Bounds on the magnetization curve of the mixed-spin (1, 1/2) Heisenberg antiferromagnet on the pendant-spin simple cubic lattice, J = (1, 1/2)

Spins 1 (A sites) and 1/2 (B sites) sit on the infinite simple cubic lattice with one extra site hanging from every site. Its 3D cell has two sites (A, B), and A(1,0,0) is A shifted by (1,0,0) cells. Each cell's four bonds form two symmetry classes:
class 1, J₁ = 1: A–A(1,0,0), A–A(0,1,0), A–A(0,0,1) (making a connected net)
class 2, J₂ = 1/2: A–B (to the pendant sites, making dimers)
H = Σ J Sᵢ·Sⱼ − h Σ Sᶻᵢ counts each bond once, with ħ = 1. Bound the ground-state energy per site e at every h ≥ 0, and the field h* at which all spins become polarized.

Decimal bounds and ranges are rounded outwards (lower ends down, upper ends up). Gaps come from the rounded bounds.

Let c₁, c₂ be the mean of ⟨S·S⟩ over each class, and m that of ⟨Sᶻ⟩, which by site letter is m = (1/2)m(A) + (1/2)m(B). Then e = (3/2)c₁ + (1/4)c₂ − hm. A piece with total spin T has Tᶻ ≤ T, so any rising line under its levels, plotted against T, is an operator inequality in Tᶻ. Averaged over the piece's symmetry copies, it holds for these means in any state. S₁, S₂, … are a piece's spins as listed, and a sum of spins shares its letter with its quantum number.

The bond A–A(1,0,0) has levels −2, −1, 1 at T = 0, 1, 2, so c₁ ≥ max[−2, 2m(A) − 2, 4m(A) − 3].
The bond B–A has levels −1, 1/2 at T = 1/2, 3/2, so c₂ ≥ max[−1, (3/2)m(A) + (3/2)m(B) − 7/4].
(a) On the square {A, A(1,1,0), A(1,0,0), A(0,1,0)} (opposite corners first), K = S₁+S₂, L = S₃+S₄ and T = K+L give K·L = (1/2)T(T+1) − (1/2)L(L+1) − (1/2)K(K+1). Its lowest level for each T is −6, −5, −3, 0, 4 at T = 0, 1, 2, 3, 4, and Tᶻ averages to 4m(A). So
  4c₁ ≥ max[−6, 4m(A) − 6, 8m(A) − 7, 12m(A) − 9, 16m(A) − 12].
(b) On the seven-arm star {A, B, A(1,0,0), A(−1,0,0), A(0,1,0), A(0,−1,0), A(0,0,1), A(0,0,−1)}, K = S₂+…+S₈ and T = S₁+K give S₁·K = (1/2)T(T+1) − (1/2)K(K+1) − 1. Its lowest level for each T is −5/2, −7/2, −9/2, −11/2, −13/2, −15/2, −1, 13/2 at T = 1/2, 3/2, 5/2, 7/2, 9/2, 11/2, 13/2, 15/2, and Tᶻ averages to 7m(A) + m(B). So
  6c₁ + c₂ ≥ max[−15/2, (91/2)m(A) + (13/2)m(B) − 173/4, (105/2)m(A) + (15/2)m(B) − 199/4].

Minimizing e under these, with c₁ ≤ 1, c₂ ≤ 1/2, |m(A)| ≤ 1 and |m(B)| ≤ 1/2, gives a broken line:
h | optimal c₁, c₂ | optimal m(A), m(B) | e ≥
0 to 27/4 | −125/108, −5/9 | 8/27, 1/2 | −15/8 − (43/108)h
27/4 to 39/4 | −3/4, −1/4 | 1/2, 1/2 | −19/16 − (1/2)h
39/4 to 51/4 | 0, 1/8 | 3/4, 1/2 | 1/32 − (5/8)h
above 51/4 | 1, 1/2 | 1, 1/2 | 13/8 − (3/4)h
As e is concave in h, and its slope is at least −3/4, only the corners need proof, each by a positive combination of the inequalities:
  h = 0: e = (1/4)(6c₁ + c₂) ≥ −15/8
  h = 27/4: e = 3(−m(B)) + (1/8)(2c₂ − 3m(A) − 3m(B)) + (3/2)(c₁ − 2m(A)) ≥ −3/2 − 7/16 − 21/8 = −73/16
  h = 39/4: e = (9/2)(−m(B)) + (1/8)(2c₂ − 3m(A) − 3m(B)) + (3/2)(c₁ − 3m(A)) ≥ −9/4 − 7/16 − 27/8 = −97/16
  h = 51/4: e = 6(−m(B)) + (3/2)(c₁ − 4m(A)) + (1/8)(2c₂ − 3m(A) − 3m(B)) ≥ −3 − 9/2 − 7/16 = −127/16

Trial states give upper bounds. In the cone state the spins have azimuth 0° at A, 180° at B, advancing by 180°, 180° and 180° per cell along the axes, and one polar angle θ. So e ≤ −(13/8) sin²θ + (13/8) cos²θ − (3/4)h cos θ, which is least at cos θ = (3/26)h, up to 1.
State 1 has all spins up: c₁ = 1, c₂ = 1/2 and m = 3/4, so e ≤ 13/8 − (3/4)h.

The pieces are added one at a time below. Gaps are relative to 1.625, the size of the trial energy at h = 0. The last column is what the inequalities allow once e is at most the trial energy, before that is rounded.
h | e ≥ from bonds | with (a) | with (b) | e ≤ | gap | m over its saturated value
0 | −3.250 | −2.500 | −1.875 | −1.625 (cone) | 15% | ≤ 0.59
2 | −3.750 | −3.000 | −2.672 | −1.798 (cone) | 54% | ≤ 0.74
4 | −4.250 | −3.532 | −3.468 | −2.317 (cone) | 71% | 0.14 to 0.86
6 | −4.750 | −4.282 | −4.264 | −3.182 (cone) | 67% | 0.29 to 0.94
8 | −5.563 | −5.188 | −5.188 | −4.394 (cone) | 49% | 0.41 to 1.00
10 | −6.563 | −6.219 | −6.219 | −5.875 (state 1) | 21% | 0.53 to 1.00
12 | −7.563 | −7.469 | −7.469 | −7.375 (state 1) | 5.8% | 0.77 to 1.00

Above h = 51/4 the lower bound equals the polarized state's energy, so h* ≤ 51/4. The cone is lower than that state up to h = 26/3. Small tilts εu, with u = 1, 0 on A, B and reversed with each step along the first, second or third axis, do better. As Σ(uᵢ − uⱼ)² is 12 and 1 by class, they change a cell's energy by ε²/2 times hΣSᵢuᵢ² − ΣJSᵢSⱼ(uᵢ − uⱼ)² = h − 49/4, which is negative for h < 49/4. So 12.250 ≤ h* ≤ 12.750.